Weighted clusters for the mixed-field Ising antiferromagnet on a 2/9-depleted body-centred cubic lattice, J = (1, 1, 1), g = 1.5, h = 3

Spins 1/2 with Pauli matrices X, Y, Z sit on an infinite body-centred cubic lattice with 2/9 of its sites removed. Its 3D cell has seven sites (A, B1 to B4, C1, C2), and B4(0,1,0) is B4 shifted by (0,1,0) cells. Each cell's 20 bonds form three symmetry classes:
class 1, J₁ = 1: B1–B4(0,1,0), B1–B4(1,1,0), B2–B3(0,0,−1), B2–B3(1,0,−1) (making chains)
class 2, J₂ = 1: A–B1, A–B1(1,0,0), A–B2, A–B2(1,0,0), A–B3, A–B3(1,0,0), A–B4, A–B4(1,0,0) (making one-dimensional strands)
class 3, J₃ = 1: B1–C1, B1–C1(−1,0,0), B2–C1, B2–C1(−1,0,0), B3–C2, B3–C2(−1,0,0), B4–C2, B4–C2(−1,0,0) (making one-dimensional strands)
H = Σ J ZᵢZⱼ − h Σ Xᵢ − g Σ Zᵢ counts each bond once, with g = 1.5 and h = 3. Bound the ground-state energy per site, e.

Bounds are rounded outwards (lower ones down, upper ones up). Gaps and percentages come from the printed numbers.

Let z₁, z₂, z₃ be the means of ⟨ZZ⟩ over each class, x(A), x(B), x(C) those of ⟨X⟩ over each letter's sites and m(A), m(B), m(C) those of ⟨Z⟩ over each letter's sites. Then e = (4/7)z₁ + (8/7)z₂ + (8/7)z₃ − (3/7)x(A) − (12/7)x(B) − (6/7)x(C) − (3/14)m(A) − (6/7)m(B) − (3/7)m(C). A site's X term anticommutes with its half of its bonds plus its Z term, of norm 5.5 at an A site, 4.5 at a B site and 3.5 at a C site. Their squares add, so e ≥ −(1/7)√(3² + 5.5²) − (4/7)√(3² + 4.5²) − (2/7)√(3² + 3.5²) ≥ −5.3026.

Any state bounds e from above. These repeat a unit along the given cell vectors, perhaps with commuting or disjoint gates on top, so that interval arithmetic can evaluate them on the infinite lattice.
optimized unit | repeated by | e ≤
14 unentangled spins | (1,1,−1) (1,0,0) (0,1,1) | −3.7259
14 spins with 40 commuting gates exp(−iθSᶻSᶻ), one a bond, in local axes | (1,1,−1) (1,0,0) (0,1,1) | −3.7388
one 16-site and one 12-site cluster | (2,0,0) (1,1,−1) (0,1,1) | −3.7339
one 16-site and one 12-site cluster joined by six 4-site gates | (2,1,−1) (2,0,0) (0,1,1) | −3.7380

For Anderson's cluster bound, spread one cell's total couplings, 4 for z₁, 8 for z₂, 8 for z₃, −3 for x(A), −12 for x(B), −6 for x(C), −1.5 for m(A), −6 for m(B) and −3 for m(C), over the matching terms in a cluster, to make an operator W. Averaged over its symmetry copies, ⟨W⟩ = 7e in the ground state, so e ≥ λ/7 for its lowest eigenvalue λ. The weights can be tuned, and other terms added with weights that cancel over equivalent places, since neither changes that average. These are four of 34 clusters tried with tuned weights, each the best trade-off of bound and simplicity in its size range, except IV, picked as a weaker contrast:
I, a class-2 bond with four of its twelve neighbours: A, B1, B1(1,0,0), C1, B2, B4(1,1,0)
II, B1 with its six neighbours and one further site: B1, A, A(−1,0,0), B2, C1, C1(−1,0,0), B4(0,1,0), B4(1,1,0)
III, B1 with its six neighbours and four further sites: B1, A, A(−1,0,0), B2, C1, C1(−1,0,0), B4(0,1,0), B4(1,1,0), A(0,1,0), B1(1,0,0), B1(−1,0,0)
IV, C1 with its four neighbours and six further sites: C1, B1, B2, B1(1,0,0), B2(1,0,0), B3(1,0,−1), B4(1,1,0), C1(1,0,0), C1(−1,0,0), A(1,0,0), A(−1,0,0)

The table has certified lower bounds on e, with the number of free weights in brackets. The gap is from a row's best bound to the best trial state's energy, relative to that energy's magnitude, 3.7388.
cluster | sites | bonds by class | equal weights | tuned weights | added pair terms | added three-site terms | gap | seconds
I | 6 | 2+3+3 | −3.9039 | −3.8121 (11) | −3.8114 (35) | −3.8113 (119) | 1.9% | 0.5
II | 8 | 2+4+4 | −4.2882 | −3.7687 (6) | −3.7684 (16) | −3.7684 (72) | 0.79% | 0.3
III | 11 | 4+8+6 | −3.9134 | −3.7534 (14) | −3.7496 (58) | not run | 0.29% | 4
IV | 11 | 4+4+8 | −4.0104 | −3.7711 (5) | −3.7696 (11) | not run | 0.82% | 0.8
On III, tuned weights close 92% of the gap from −3.9134 and added pair terms 2.2%.

Number the sites of II from 1 to 8. Each row's terms share its weight evenly.
for | terms | equal weight | mean in a ground state of that W | tuned weight
z₁ | 1–7, 1–8 | 4 | −0.705 | 4
z₂ | 1–2, 1–3 | 4 | −0.880 | 6.8
z₂ | 2–4, 3–4 | 4 | −0.825 | 1.2
z₃ | 1–5, 1–6 | 4 | −0.804 | 6.2
z₃ | 4–5, 4–6 | 4 | −0.759 | 1.8
x(A) | 2, 3 | −3 | 0.339 | −3
x(B) | 1 | −3 | 0.349 | −8.9
x(B) | 4 | −3 | 0.485 | −1.3
x(B) | 7, 8 | −6 | 0.669 | −1.8
x(C) | 5, 6 | −6 | 0.516 | −6
m(A) | 2, 3 | −1.5 | 0.938 | −1.5
m(B) | 1 | −1.5 | −0.932 | −4.3
m(B) | 4 | −1.5 | −0.867 | −0.8
m(B) | 7, 8 | −3 | 0.742 | −0.9
m(C) | 5, 6 | −3 | 0.853 | −3
Equal weights let m(B) be −0.932 on site 1 but 0.742 on the equivalent site 7. Tuning gives these two terms the weights −4.3 and −0.45, and both means become 0.060 in a mixture of the tuned W's lowest states. With these rounded weights, interval Cholesky factorization proves W ≥ −26.3929, so e ≥ −3.7705. The table's −3.7687 comes from a separate certificate, with the weights tuned to seven decimals.

The best lower bound is the table's entry for III with added pair terms, whose certificate isn't printed. So −3.7496 ≤ e ≤ −3.7388, which is 0.0129 to 0.0237 below the unentangled state's −3.7259. Diagonalizing 14 sites with periods (2,0,0) (1,0,−1) (0,1,0) gives an uncertified −3.3825, which the upper bound rules out for the infinite lattice.
uncertified mean | optimum of cluster III | best trial state | difference × coefficient in e
z₁ | −0.6635 | −0.6887 | −0.0144
z₂ | −0.7201 | −0.7465 | −0.0302
z₃ | −0.5583 | −0.5762 | −0.0205
x(A) | 0.4751 | 0.4291 | 0.0197
x(B) | 0.5720 | 0.5496 | 0.0384
x(C) | 0.7088 | 0.6949 | 0.0119
m(A) | 0.0292 | 0.0262 | 0.0006
m(B) | 0.0582 | 0.0545 | 0.0032
m(C) | 0.1435 | 0.1390 | 0.0019
The last column adds up to 0.0106, which differs from cluster III's gap of 0.0108 owing to rounding.

Retuning cluster III, without added terms, at other values of g gives these bounds, beside some of its uncertified means:
g | e ≥ | m(A) | m(B) | m(C)
0 | −3.6968 | 0.00 | 0.00 | 0.00
0.5 | −3.7029 | 0.01 | 0.02 | 0.05
1 | −3.7213 | 0.02 | 0.04 | 0.09
2 | −3.8012 | 0.05 | 0.08 | 0.21
2.5 | −3.8678 | 0.06 | 0.12 | 0.28
3.5 | −4.0737 | 0.11 | 0.21 | 0.44
Used as a trial state at another g, the original ground state has energy e + (−(1/7)m(A) − (4/7)m(B) − (2/7)m(C))(g − 1.5), which can't be below that row's bound. Since e ≤ −3.7388, g = 2 gives (1/7)m(A) + (4/7)m(B) + (2/7)m(C) ≤ (−3.8012 + 3.7388)/(−0.5) ≤ 0.125 and g = 0.5 gives (1/7)m(A) + (4/7)m(B) + (2/7)m(C) ≥ (−3.7029 + 3.7388)/1 ≥ 0.035.